Do the charges −1, −1.2 and 1.2 bind at masses 1, 0.8 and ∞?

In the 3D continuum (ħ = 1), three particles with masses 1, 0.8 and ∞ and charges −1, −1.2 and 1.2 have
H = p₁²/2 + 5p₂²/8 + 1.2/r₁₂ − 1.2/r₁₃ − 1.44/r₂₃.
E is the bottom of the spectrum, with particle 3 fixed.

Final and intermediate bounds are rounded outwards (lower ones down, upper ones up), with their coefficients rounded in the safe direction. Percentages come from the printed numbers.

1. The threshold. The atom 13 has reduced mass 1 and energy −0.72 and the atom 23 has reduced mass 0.8 and energy −0.82944, so binding means E < −0.82944.

2. One exponential. Any state's mean energy bounds E from above. Put r₁₂ = x + y, r₁₃ = x + z, r₂₃ = y + z, with volume r₁₂r₁₃r₂₃ dx dy dz. For the weight exp(−αx − βy − γz), let Π = αβγ. In units of 1/Π³, the overlap (the integral of 1) is 2(α + β + γ)(αβ + αγ + βγ) − 4Π, and the integral of 1/r₁₂ is 2α²β² + (α + β + γ)Π. By parts, ψ = e^(−F) has ⟨p²⟩ = ⟨∇²F⟩/2. Between two exponentials with exponents a, b and a′, b′ at a particle, its p² gives (a + b)(a′ + b′) − (ab′ + a′b)(1 − cos θ), with θ the angle there, and the integral of 1 − cos θ₁ is 4α²(β + γ). Take ψ = exp(r₁₂/2 − 2r₁₃ − 2r₂₃).
ψ² has (α, β, γ) = (3, 3, 8), Π = 72 and overlap 2·14·57 − 4·72 = 1308. 1/r₁₂ gives 2·9² + 1008 = 1170, 1/r₁₃ gives 2·24² + 1008 = 2160 and 1/r₂₃ gives 2·24² + 1008 = 2160.
Then p₁² gives −(1/2)·1170 + 2·2160 = 3735 and p₂² gives −(1/2)·1170 + 2·2160 = 3735. The kinetic energy is (1/2)·3735 + (5/8)·3735 = 33615/8 and the net attraction is −1.2·1170 + 1.2·2160 + 1.44·2160 = 4298.4.
Multiplying the exponents by λ gives ⟨H⟩ ≤ 3.2125λ² − 3.2862λ. At λ ≈ 0.5115, E ≤ −3.2862²/(4·3.2125) ≤ −0.8403. That is 1.3% below −0.82944.

3. Two exponentials. Take ψ = φ + 2χ/3, with φ = exp(r₁₂ − 7r₁₃ − 4r₂₃) and χ = exp(r₁₂ − 3r₁₃ − 7r₂₃).
φ² has (α, β, γ) = (12, 6, 22), Π = 1584 and overlap 2·40·468 − 4·1584 = 31104. 1/r₁₂ gives 2·72² + 63360 = 73728, 1/r₁₃ gives 2·264² + 63360 = 202752 and 1/r₂₃ gives 2·132² + 63360 = 98208.
Then p₁² gives −73728 + 7·202752 = 1345536 and p₂² gives −73728 + 4·98208 = 319104. The kinetic energy is (1/2)·1345536 + (5/8)·319104 = 872208 and the net attraction is −1.2·73728 + 1.2·202752 + 1.44·98208 = 296248.32.
φχ has (α, β, γ) = (8, 9, 21), Π = 1512 and overlap 2·38·429 − 4·1512 = 26556. 1/r₁₂ gives 2·72² + 57456 = 67824, 1/r₁₃ gives 2·168² + 57456 = 113904 and 1/r₂₃ gives 2·189² + 57456 = 128898. The three 1 − cos θ give 7680, 9396 and 29988.
Then p₁² gives 12·26556 + 10·7680 = 395472 and p₂² gives 18·26556 + 11·9396 = 581364. The kinetic energy is (1/2)·395472 + (5/8)·581364 = 1122177/2 and the net attraction is −1.2·67824 + 1.2·113904 + 1.44·128898 = 240909.12.
χ² has (α, β, γ) = (4, 12, 20), Π = 960 and overlap 2·36·368 − 4·960 = 22656. 1/r₁₂ gives 2·48² + 34560 = 39168, 1/r₁₃ gives 2·80² + 34560 = 47360 and 1/r₂₃ gives 2·240² + 34560 = 149760.
Then p₁² gives −39168 + 3·47360 = 102912 and p₂² gives −39168 + 7·149760 = 1009152. The kinetic energy is (1/2)·102912 + (5/8)·1009152 = 682176 and the net attraction is −1.2·39168 + 1.2·47360 + 1.44·149760 = 225484.8.
Relative to φ², the other two have the weights (4/3)·(22/21)³ ≈ 1.533024 and (4/9)·(33/20)³ = 1.9965. The sums are about 117048 for the norm, 3094330 for the kinetic energy and 1115750 for the attraction.
Multiplying the exponents by λ gives ⟨H⟩ ≤ 26.437λ² − 9.5324λ. At λ ≈ 0.1803, E ≤ −9.5324²/(4·26.437) ≤ −0.8592.

4. Bazley's lower bound. Without 1.2/r₁₂ the ground state is exp(−1.2r₁₃ − 1.152r₂₃), at −0.72 − 0.82944 = −1.54944, and the next level is 0.54 higher. The bare ground state has ⟨r₁₂⟩ = 3/2.4 + 3/2.304 − (3·1.2² + 7·1.2·1.152 + 3·1.152²)/(2·2.352³) ≤ 1.862, so by Cauchy–Schwarz 1.2/r₁₂ is at least 1.2/1.862 times its projector. That lifts this one state and leaves the next level where it is.
E ≥ −1.54944 + min(1.2/1.862, 0.54) ≥ −1.0095.

Result: −1.0095 ≤ E ≤ −0.8592. The system is bound by at least 0.8592 − 0.82944 ≥ 0.0297, or about 3.6% of the atom's binding energy. A large basis gives −0.8655 (uncertified), so the proof finds about 82% of the binding.
Step 3's state has ⟨1/r₁₂⟩ ≤ 0.395, ⟨1/r₁₃⟩ ≈ 0.727 and ⟨1/r₂₃⟩ ≈ 0.916. So it stays below −0.82944 while the coefficient of 1/r₁₂ is under 1.2 + 0.0297/0.395 ≥ 1.275.

Second case. Three particles with masses 1, 0.8 and ∞ and charges −1, −0.95 and 3/2 have
H = p₁²/2 + 5p₂²/8 + 0.95/r₁₂ − 3/(2r₁₃) − 1.425/r₂₃.

1. The threshold. The atom 13 has reduced mass 1 and energy −9/8 and the atom 23 has reduced mass 0.8 and energy −0.81225, so binding means E < −9/8. Far away, particle 2 feels −0.475/r, which guarantees some binding but not how much.

2. One exponential. Take ψ = exp(r₁₂/2 − 4r₁₃ − 5r₂₃/2).
ψ² has (α, β, γ) = (7, 4, 13), Π = 364 and overlap 2·24·171 − 4·364 = 6752. 1/r₁₂ gives 2·28² + 8736 = 10304, 1/r₁₃ gives 2·91² + 8736 = 25298 and 1/r₂₃ gives 2·52² + 8736 = 14144.
Then p₁² gives −(1/2)·10304 + 4·25298 = 96040 and p₂² gives −(1/2)·10304 + (5/2)·14144 = 30208. The kinetic energy is (1/2)·96040 + (5/8)·30208 = 66900 and the net attraction is −0.95·10304 + (3/2)·25298 + 1.425·14144 = 48313.4.
Multiplying the exponents by λ gives ⟨H⟩ ≤ 9.90818λ² − 7.15542λ. At λ ≈ 0.3611, E ≤ −7.15542²/(4·9.90818) ≤ −1.2918. That is 14.8% below −9/8.

3. Two exponentials. Take ψ = φ + 2χ/3, with φ = exp(r₁₂ − 5r₁₃ − 5r₂₃) and χ = exp(−6r₁₃ − 2r₂₃).
φ² has (α, β, γ) = (8, 8, 20), Π = 1280 and overlap 2·36·384 − 4·1280 = 22528. 1/r₁₂ gives 2·64² + 46080 = 54272, 1/r₁₃ gives 2·160² + 46080 = 97280 and 1/r₂₃ gives 2·160² + 46080 = 97280.
Then p₁² gives −54272 + 5·97280 = 432128 and p₂² gives −54272 + 5·97280 = 432128. The kinetic energy is (1/2)·432128 + (5/8)·432128 = 486144 and the net attraction is −0.95·54272 + (3/2)·97280 + 1.425·97280 = 232985.6.
φχ has (α, β, γ) = (10, 6, 18), Π = 1080 and overlap 2·34·348 − 4·1080 = 19344. 1/r₁₂ gives 2·60² + 36720 = 43920, 1/r₁₃ gives 2·180² + 36720 = 101520 and 1/r₂₃ gives 2·108² + 36720 = 60048. The three 1 − cos θ give 9600, 4032 and 20736.
Then p₁² gives 24·19344 + 6·9600 = 521856 and p₂² gives 8·19344 + 2·4032 = 162816. The kinetic energy is (1/2)·521856 + (5/8)·162816 = 362688 and the net attraction is −0.95·43920 + (3/2)·101520 + 1.425·60048 = 196124.4.
χ² has (α, β, γ) = (12, 4, 16), Π = 768 and overlap 2·32·304 − 4·768 = 16384. 1/r₁₂ gives 2·48² + 24576 = 29184, 1/r₁₃ gives 2·192² + 24576 = 98304 and 1/r₂₃ gives 2·64² + 24576 = 32768.
Then p₁² gives 6·98304 = 589824 and p₂² gives 2·32768 = 65536. The kinetic energy is (1/2)·589824 + (5/8)·65536 = 335872 and the net attraction is −0.95·29184 + (3/2)·98304 + 1.425·32768 = 166425.6.
Relative to φ², the other two have the weights (4/3)·(32/27)³ ≈ 2.219716 and (4/9)·(5/3)³ = 500/243. The sums are about 99178.12 for the norm, 1982303 for the kinetic energy and 1010766 for the attraction.
Multiplying the exponents by λ gives ⟨H⟩ ≤ 19.9874λ² − 10.1914λ. At λ ≈ 0.2549, E ≤ −10.1914²/(4·19.9874) ≤ −1.2991.

4. Bazley's lower bound. Without 0.95/r₁₂ the ground state is exp(−3r₁₃/2 − 1.14r₂₃), at −9/8 − 0.81225 = −1.93725, and the next level is 0.6091875 higher. The bare ground state has ⟨r₁₂⟩ = 3/3 + 3/2.28 − (3·(3/2)² + 7·(3/2)·1.14 + 3·1.14²)/(2·2.64³) ≤ 1.702, so by Cauchy–Schwarz 0.95/r₁₂ is at least 0.95/1.702 times its projector.
E ≥ −1.93725 + min(0.95/1.702, 0.6091875) ≥ −1.3791.

Result: −1.3791 ≤ E ≤ −1.2991. The system is bound by at least 1.2991 − 9/8 = 0.1741, or about 15.5% of the atom's binding energy. A large basis gives −1.3035 (uncertified), so the proof finds about 98% of the binding.
Step 3's state has ⟨1/r₁₂⟩ ≤ 0.545, ⟨1/r₁₃⟩ ≈ 1.35 and ⟨1/r₂₃⟩ ≈ 0.766. So it stays below −9/8 while the coefficient of 1/r₁₂ is under 0.95 + 0.1741/0.545 ≥ 1.26.